Bounds on BH₃⁶⁺ (triangle with a tail, R = 1.25 bohr) carried over from other molecules

Two electrons move in the continuum around fixed nuclei: H(1), H(2) and B form an equilateral triangle of side R, and H(3) is a distance R beyond B, on the line from the triangle's centre, where R = 1.25. In atomic units Ĥ = h₁ + h₂ + 1/r₁₂, with h = −∇²/2 − 1/r_H(1) − 1/r_H(2) − 5/r_B − 1/r_H(3). Energies omit the nuclear repulsion, 1/1.25 + 3·5/1.25 + 2·1/2.415 ≈ 13.628. The point group is C2v, with H(1) at (0, 0.63, −0.97), H(2) at (0, −0.63, −0.97), B at (0, 0, 0.11) and H(3) at (0, 0, 1.36). How well do certified results for other charges and sizes bound the energy E of its lowest singlet and triplet, with no new integral?

Bounds are rounded outwards (lower ones down, upper ones up), with L/κ and its weighted sum rounded down and the cost of missing charge up. Percentages come from the printed numbers.

Let another molecule have the certified lower bound L, and fit on some of these centres when enlarged κ times. Scaling gives κT − ΣZ/r + 1/r₁₂ ≥ L/κ with its charges Z, where T is the kinetic energy. Averaging over equivalent placings shares those charges out. From a library of solved molecules of comparable charge and size, a linear program picks some, with weights w that use no more repulsion than Ĥ has (Σw ≤ 1), and leave a share t = 1 − Σwκ ≥ 0 of T. If charges totalling z are missing once w is rounded down, they and tT are bounded like a hydrogenic atom, which costs z²/t for singlets and 5z²/(8t) for triplets. Then E is at least Σ wL/κ less that cost. Each row names a molecule, its charges and the centres that it is put on, and κ is the first two centres' distance here over that in the molecule (rounded up if irrational). The linear program is run with molecules of up to two, three and then four centres, and a run is left out if it closes under a tenth of the remaining gap to the direct upper bound below.

singlets of diatomics | L | κ | Z at H(1) | Z at B | Z at H(3) | L/κ | w
LiHe³⁺ (3, 2) on B, H(3) | −8.896 | 1.25/2.5 = 0.5 | 0 | 3 | 2 | −17.792 | 0.1
BeLi⁵⁺ (4, 3) on B, H(1) | −18.705 | 1.25/1.25 = 1 | 1.5 | 4 | 0 | −18.705 | 0.2
BHe⁵⁺ (5, 2) on B, H(1) | −25.252 | 1.25/1.25 = 1 | 1 | 5 | 0 | −25.252 | 0.5
NC¹¹⁺ (7, 6) on B, H(1) | −56.939 | 1.25/1 = 1.25 | 3 | 7 | 0 | −45.552 | 1/15
NC¹¹⁺ (7, 6) on B, H(3) | −56.939 | 1.25/1 = 1.25 | 0 | 7 | 6 | −45.552 | 2/15
weighted sum |  | 1 | 1 | 5 | 1 | −27.2566 | 1

No charge is missing, so E ≥ −27.2566.

singlets of up to three centres | L | κ | Z at H(1) | Z at B | Z at H(3) | L/κ | w
BHe⁵⁺ (5, 2) on B, H(1) | −25.252 | 1.25/1.25 = 1 | 1 | 5 | 0 | −25.252 | 0.087
BHe⁵⁺ (5, 2) on B, H(3) | −25.252 | 1.25/1.25 = 1 | 0 | 5 | 2 | −25.252 | 0.5
NC¹¹⁺ (7, 6) on B, H(1) | −56.939 | 1.25/1 = 1.25 | 3 | 7 | 0 | −45.552 | 0.087
BeHe₂⁶⁺ (4, 2, 2) on B, H(1), H(2) | −19.072 | 1.25/1.5 = 5/6 | 2 | 4 | 0 | −22.887 | 0.325
weighted sum |  | 11599/12000 | 0.998 | 4.844 | 1 | −26.2243 | 0.999

With z = 2·0.002 + 0.156 and t = 401/12000, E ≥ −26.2243 − 0.7661 = −26.9904. From above, the library's best singlet trial function for this shape, that of BeH₃⁵⁺ (1, 1, 4, 1) on H(1), H(2), B, H(3), with κ = 1, has T ≤ 13.630, 1/r₁₂ ≤ 2.187 and Σ1/r ≥ 1.620 at H(1)/H(2), 7.363 at B and 1.590 at H(3), so E ≤ 13.630 + (2.187 − 2·1.620 − 5·7.363 − 1.590) ≤ −25.828.

triplets of diatomics | L | κ | Z at H(1) | Z at B | Z at H(3) | L/κ | w
BeLi⁵⁺ (4, 3) on B, H(3) | −17.246 | 1.25/1.25 = 1 | 0 | 4 | 3 | −17.246 | 1/3
BHe⁵⁺ (5, 2) on B, H(1) | −19.284 | 1.25/1.25 = 1 | 1 | 5 | 0 | −19.284 | 1/3
CBe⁸⁺ (6, 4) on B, H(1) | −33.279 | 1.25/1.25 = 1 | 2 | 6 | 0 | −33.279 | 1/3
weighted sum |  | 1 | 1 | 5 | 1 | −23.2697 | 1

No charge is missing, so E ≥ −23.2697.

triplets of up to three centres | L | κ | Z at H(1) | Z at B | Z at H(3) | L/κ | w
CH₂⁶⁺ (1, 6, 1) on H(1), B, H(3) | −25.539 | 1.25/1 = 1.25 | 0.5 | 6 | 1 | −20.432 | 0.25
BHe⁵⁺ (5, 2) on B, H(3) | −19.284 | 1.25/1.25 = 1 | 0 | 5 | 2 | −19.284 | 13/48
OB¹¹⁺ (8, 5) on B, H(3) | −56.676 | 1.25/1 = 1.25 | 0 | 8 | 5 | −45.341 | 1/24
BeHe₂⁶⁺ (4, 2, 2) on B, H(1), H(2) | −16.367 | 1.25/1.5 = 5/6 | 2 | 4 | 0 | −19.641 | 0.375
BHe₂⁷⁺ (5, 2, 2) on B, H(1), H(2) | −21.718 | 1.25/1.5 = 5/6 | 2 | 5 | 0 | −26.062 | 0.0625
weighted sum |  | 1 | 1 | 5 | 1 | −21.2143 | 1

No charge is missing, so E ≥ −21.2143. From above, the library's best triplet trial function for this shape, that of BeH₃⁵⁺ (1, 1, 4, 1) on H(1), H(2), B, H(3), with κ = 1, has T ≤ 10.146, 1/r₁₂ ≤ 0.871 and Σ1/r ≥ 2.030 at H(1)/H(2), 4.974 at B and 1.363 at H(3), so E ≤ 10.146 + (0.871 − 2·2.030 − 5·4.974 − 1.363) ≤ −19.276.

Solving this system directly shows the losses. In brackets is each bound's distance from the direct upper bound, relative to the ionization energy (the ion's ground energy, from a separate trial function, less this level's upper bound: −14.901 + 26.835 = 11.934 for ¹A₁, −14.901 + 19.847 = 4.946 for ³A₁):

spin | direct enclosure | direct, without electron repulsion | carried lower bounds | carried upper bound
singlet | [−26.8354335, −26.8354111] | −29.812 (25%) | −27.2566 (3.5%), −26.9904 (1.3%) | −25.828 (8.4%)
triplet | [−19.848256, −19.847544] | −20.897 (21%) | −23.2697 (69%), −21.2143 (28%) | −19.276 (12%)

The carried bounds alone put the triplet at least 4.6137 above the singlet.